The vertical singlet–triplet gap of 8-hydroxyquinoline, by partitioning

8-Hydroxyquinoline, C₉H₇NO, has the SMILES Oc1cccc2cccnc12, whose order numbers its heavy atoms. It is held planar, with these (y, z) in Å: O1 (−2.40, −1.62), C2 (−1.07, −1.39), C3 (−0.15, −2.41), C4 (1.24, −2.12), C5 (1.70, −0.82), C6 (0.78, 0.26), C7 (1.14, 1.63), C8 (0.15, 2.59), C9 (−1.20, 2.19), N10 (−1.58, 0.93), C11 (−0.62, −0.03), H on O1 (−2.81, −0.73). The other hydrogens lie on the outer bisectors, with C–H = 1.09 Å. Ĥ is the Coulomb Hamiltonian of 8 of its 12 valence π electrons (68 electrons in all are frozen) in 8 orbitals: π₃² π₄² π₅² π₆² of Hartree–Fock (RHF) in 6-31G, and the lowest 4 of the 5 virtual π combinations closest to the STO-3G space. Its rounded integrals define a finite-basis problem, not the continuum one. Energies are in mEh, with totals counted from E(RHF) = −474.019 Eh. The Fock levels are π₃ −467, π₄ −409 (29% on C7), π₅ −340, π₆ −295 (26% on C5), π₇ 141 (25% on C7), π₈ 188, π₉ 266 (21% each on C2 and C5) and π₁₀ 354 (20% on C8). Percentages are uncertified weights of orbitals on atoms and, below, of vectors in excitations i → a of the RHF determinant (only the largest are listed). The active orbitals are then relaxed to minimize the mean energy of the two states below (CASSCF), and keep their names.

Bound G = E(triplet) − E(singlet) between the lowest states of each spin in these orbitals (labels in Cs), from growing sets of perturbatively selected configurations. Bounds are rounded outwards. Widths are taken from the printed bounds; other table entries, intermediate steps and diagnostics use unrounded values.

As an exception, the bounds on G come from the printed bounds on the two energies. The Ritz bound U is rounded up.

Each set starts from the heaviest configuration in its spin's lowest state, as found by an untimed diagonalization. The kept configurations give a Ritz bound U, with residual r. Replacing Ĥ's block among the others by anything smaller gives a lower bound, as a small Schur complement. Two choices are a flat floor q, and a scaled diagonal U + κ(D − U), with D each configuration's mean energy. The best q and κ are found from that whole block, and proved by Cholesky factorizations. For small r, the scaled bound is usually about U − e₂/κ, where e₂ = Σr²/(D − U) is the second-order correction.

The singlet (1764 ¹A′ states) starts from RHF's occupations. Its largest second-order terms are 9.70 (π₅ π₆ → π₇ π₈), 5.92 (π₅² → π₈²) and 3.57 (π₄² → π₇²). With a residual norm of 232.86 and q = 106, the flat bound is 53.75 − √(52.25² + 232.86²) ≈ −185.0.
kept | ms | U | ‖r‖ | q | flat bound | e₂ | κ | scaled bound | state that limits κ
1 | 1400 | 1.5 | 233 | 106 | −185.0 | 78.4 | 0.24 | −161.3 | 28% π₆ → π₈
6 | 1500 | −18.6 | 213 | 107 | −184.8 | 57.4 | 0.27 | −154.1 | 30% π₆ → π₈
28 | 1600 | −48.5 | 167 | 117 | −161.8 | 29.4 | 0.34 | −122.6 | 31% π₆ → π₈
107 | 1300 | −75.0 | 90.0 | 153 | −119.4 | 6.22 | 0.47 | −90.1 | 31% π₅ → π₇
312 | 1500 | −80.1 | 58.9 | 180 | −98.9 | 2.33 | 0.57 | −84.7 | 8.2% π₆ → π₇
795 | 2800 | −82.49 | 25.3 | 279 | −84.71 | 0.380 | 0.68 | −83.10 | 3.5% π₄ π₅² → π₇ π₈ π₁₀
With 312 kept, the scaled bound is 1.8 under the uncertified −82.924, and the flat one 16. Plain U − e₂ is no bound: with 1 kept it gives −76.9, above that −82.924.

The triplet (2352 ³A′ states) starts from π₆ → π₇. Left outside is a state that is 39% π₅ → π₇, too low for a useful κ. With a residual norm of 231.12 and q = 97, the flat bound is 125.41 − √(28.41² + 231.12²) ≈ −107.5.
kept | ms | U | ‖r‖ | q | flat bound | e₂ | κ | scaled bound | state that limits κ
1 | 1600 | 153.9 | 231 | 97 | −107.5 | – | – | – | 39% π₅ → π₇
8 | 1800 | 127.2 | 225 | 98 | −120.9 | – | – | – | 41% π₅ → π₇
35 | 3400 | 92.0 | 187 | 128 | −90.1 | 43.6 | 0.15 | −51.6 | 55% π₆ → π₈
131 | 3600 | 58.6 | 129 | 135 | −65.3 | 16.6 | 0.26 | −3.9 | 44% π₆ → π₈
399 | 3300 | 44.9 | 85.2 | 214 | −6.0 | 5.78 | 0.45 | 30.6 | 33% π₅ → π₉
1059 | 6200 | 39.4 | 41.7 | 289 | 30.2 | 1.20 | 0.61 | 37.1 | 14% π₃ π₅ → π₈²
With 399 kept, the scaled bound is 7.3 under the uncertified 37.925, and the flat one 44. Plain U − e₂ is no bound: with 35 kept it gives 48.4, above that 37.925. Ignoring the signs outside the kept 399, as Gershgorin's discs do, would cut κ from 0.45 to −1.34.

Row by row, with the better lower bound, G lies in [−109.0, 315.2], [−102.3, 281.3], [−3.1, 214.6], [71.1, 148.7], [110.7, 129.6] and [119.59, 122.50]. The last is [3.254, 3.334] eV, with a width of 2.4% of the uncertified |G| = 120.8 mEh. In this space the singlet is lower, as row 4 is the first to show.